Casimir bounds for a Heisenberg magnet on the infinite square–octagon lattice

Site i has spin sᵢ and spin vector Sᵢ (ħ = 1), for which its name also stands. Letters name the sites of a cell, subscripts give the cell's coordinates, and H is the sum of h over all translations. Enclose the ground-state energy per cell, e₀, for
  (a) h = 4a₀₀·b₀₀ + 4b₀₀·c₀₀ + 4c₀₀·d₀₀ + 4a₀₀·d₀₀ + a₁₀·c₀₀ + b₀₁·d₀₀, with all spins 3/2
  (b) h = 3a₀₀·b₀₀ + 3b₀₀·c₀₀ + 3c₀₀·d₀₀ + 3a₀₀·d₀₀ + a₁₀·c₀₀ + b₀₁·d₀₀, with all spins 1/2
  (c) h = 4a₀₀·b₀₀ + 4b₀₀·c₀₀ + 4c₀₀·d₀₀ + 4a₀₀·d₀₀ + 5a₁₀·c₀₀ + 5b₀₁·d₀₀, with all spins 1

Bounds are rounded outwards (lower ones down, upper ones up). Percentages come from the rounded numbers as printed.

(a) Giving each term its own lowest eigenvalue, e₀ ≥ −135/2. Larger blocks can do better, and the addition of angular momenta solves some of them. Translates of a term count as the same term.

If the spins of two groups of sites add up to p ≥ q, the scalar product of their spin vectors is at least −q(p + 1). Allowing stars (a site with some of its neighbours), write h as the sum of the left sides in
  (1/2)a₁₀·(c₀₀ + b₁₀ + d₁₀) ≥ −(1/2)·(3/2)·(11/2) = −33/8
  (7/2)b₀₀·(a₀₀ + c₀₀) ≥ −(7/2)·(3/2)·4 = −21
  (1/2)c₀₀·(b₀₀ + d₀₀ + a₁₀) ≥ −33/8
  (5/2)d₀₀·(a₀₀ + c₀₀) ≥ −(5/2)·(3/2)·4 = −15
  d₀₀·(a₀₀ + c₀₀ + b₀₁) ≥ −(3/2)·(11/2) = −33/4
The shared terms add up: 1/2 + 1/2 = 1 for a₁₀·c₀₀; 1/2 + 7/2 = 4 for a₀₀·b₀₀; 1/2 + 5/2 + 1 = 4 for a₀₀·d₀₀, c₀₀·d₀₀; 7/2 + 1/2 = 4 for b₀₀·c₀₀. So e₀ ≥ −105/2 = −52.5. Allowing bipartite blocks (two groups with every bond between them) gains nothing.

For an upper bound, take the state, repeated in every cell, with
  b₀₀ + d₀₀ (spin 3) and a₀₀ + c₀₀ (spin 3) coupled to spin 0, with scalar product −12
In a group of sites at its largest spin p, Sᵢ acts as sᵢ/p times the group's spin, and an inner bond gives sᵢsⱼ. A bond between separate factors of the state gives ⟨Sᵢᶻ⟩⟨Sⱼᶻ⟩. This gives ⟨h⟩ = 4·(−3) + 4·(−3) + 4·(−3) + 4·(−3) = −48.

Hence −52.5 ≤ e₀ ≤ −48, a gap of 9.4% of the trial energy's depth below the spectrum's mean (at 0).

(b) Term by term, e₀ ≥ −21/2.

Allowing stars, write h as the sum of the left sides in
  (1/2)a₁₀·(c₀₀ + b₁₀ + d₁₀) ≥ −(1/2)·(1/2)·(5/2) = −5/8
  (3/2)b₀₀·(a₀₀ + c₀₀) ≥ −(3/2)·(1/2)·2 = −3/2
  b₀₁·(d₀₀ + a₀₁ + c₀₁) ≥ −(1/2)·(5/2) = −5/4
  (1/2)c₀₀·(b₀₀ + d₀₀ + a₁₀) ≥ −5/8
  (5/2)d₀₀·(a₀₀ + c₀₀) ≥ −(5/2)·(1/2)·2 = −5/2
Here 1/2 + 1/2 = 1 for a₁₀·c₀₀; 1/2 + 3/2 + 1 = 3 for a₀₀·b₀₀; 1/2 + 5/2 = 3 for a₀₀·d₀₀, c₀₀·d₀₀; 3/2 + 1 + 1/2 = 3 for b₀₀·c₀₀. So e₀ ≥ −13/2 = −6.5. Allowing bipartite blocks gains nothing.

For an upper bound, take the state, repeated in every cell, with
  a₀₀ + c₀₀ (spin 1) and b₀₀ + d₀₀ (spin 1) coupled to spin 0, with scalar product −2
This gives ⟨h⟩ = 3·(−1/2) + 3·(−1/2) + 3·(−1/2) + 3·(−1/2) = −6.

Hence −6.5 ≤ e₀ ≤ −6, a gap of 8.3% of the trial energy's depth below the spectrum's mean (at 0).

(c) Term by term, e₀ ≥ −52.

Allowing stars, write h as the sum of the left sides in
  2a₁₀·c₀₀ ≥ −2·1·2 = −4
  (3/2)a₁₀·(c₀₀ + b₁₀ + d₁₀) ≥ −(3/2)·1·4 = −6
  (5/2)b₀₁·(d₀₀ + a₀₁ + c₀₁) ≥ −(5/2)·1·4 = −10
  (3/2)c₀₀·(b₀₀ + d₀₀ + a₁₀) ≥ −6
  (5/2)d₀₀·(a₀₀ + c₀₀ + b₀₁) ≥ −10
Here 2 + 3/2 + 3/2 = 5 for a₁₀·c₀₀; 3/2 + 5/2 = 4 for a₀₀·b₀₀, a₀₀·d₀₀, c₀₀·d₀₀; 5/2 + 5/2 = 5 for b₀₁·d₀₀; 5/2 + 3/2 = 4 for b₀₀·c₀₀. So e₀ ≥ −36. Allowing bipartite blocks gains nothing.

For an upper bound, take the state, repeated under the translations (x, y) with x + y even, with
  b₁₁ and d₁₀ + a₁₁ + c₁₁ (spin 3) coupled to spin 2 down, with scalar product −4 and ⟨d₁₀ᶻ⟩ = ⟨a₁₁ᶻ⟩ = ⟨c₁₁ᶻ⟩ = −8/9, ⟨b₁₁ᶻ⟩ = 2/3
  d₀₀ + a₀₁ + c₀₁ (spin 3) and b₀₁ coupled to spin 2 up, with scalar product −4 and ⟨d₀₀ᶻ⟩ = ⟨a₀₁ᶻ⟩ = ⟨c₀₁ᶻ⟩ = 8/9, ⟨b₀₁ᶻ⟩ = −2/3
The moments follow from a rule: if spins p and q are coupled to total spin S with Sᶻ = S, the first has the mean z component [S(S+1) + p(p+1) − q(q+1)]/(2S + 2). Two cells give e₀ ≤ [4·(−4/3) + 4·(−4/3) + 4·(−8/9)·(8/9) + 4·(−8/9)·(8/9) + 5·(−8/9)·(8/9) + 5·(−4/3) + 4·(−4/3) + 4·(−4/3) + 4·(8/9)·(−8/9) + 4·(8/9)·(−8/9) + 5·(8/9)·(−8/9) + 5·(−4/3)]/2 = −2236/81 ≤ −27.6049.

Hence −36 ≤ e₀ ≤ −27.6049, a gap of 30% of the trial energy's depth below the spectrum's mean (at 0).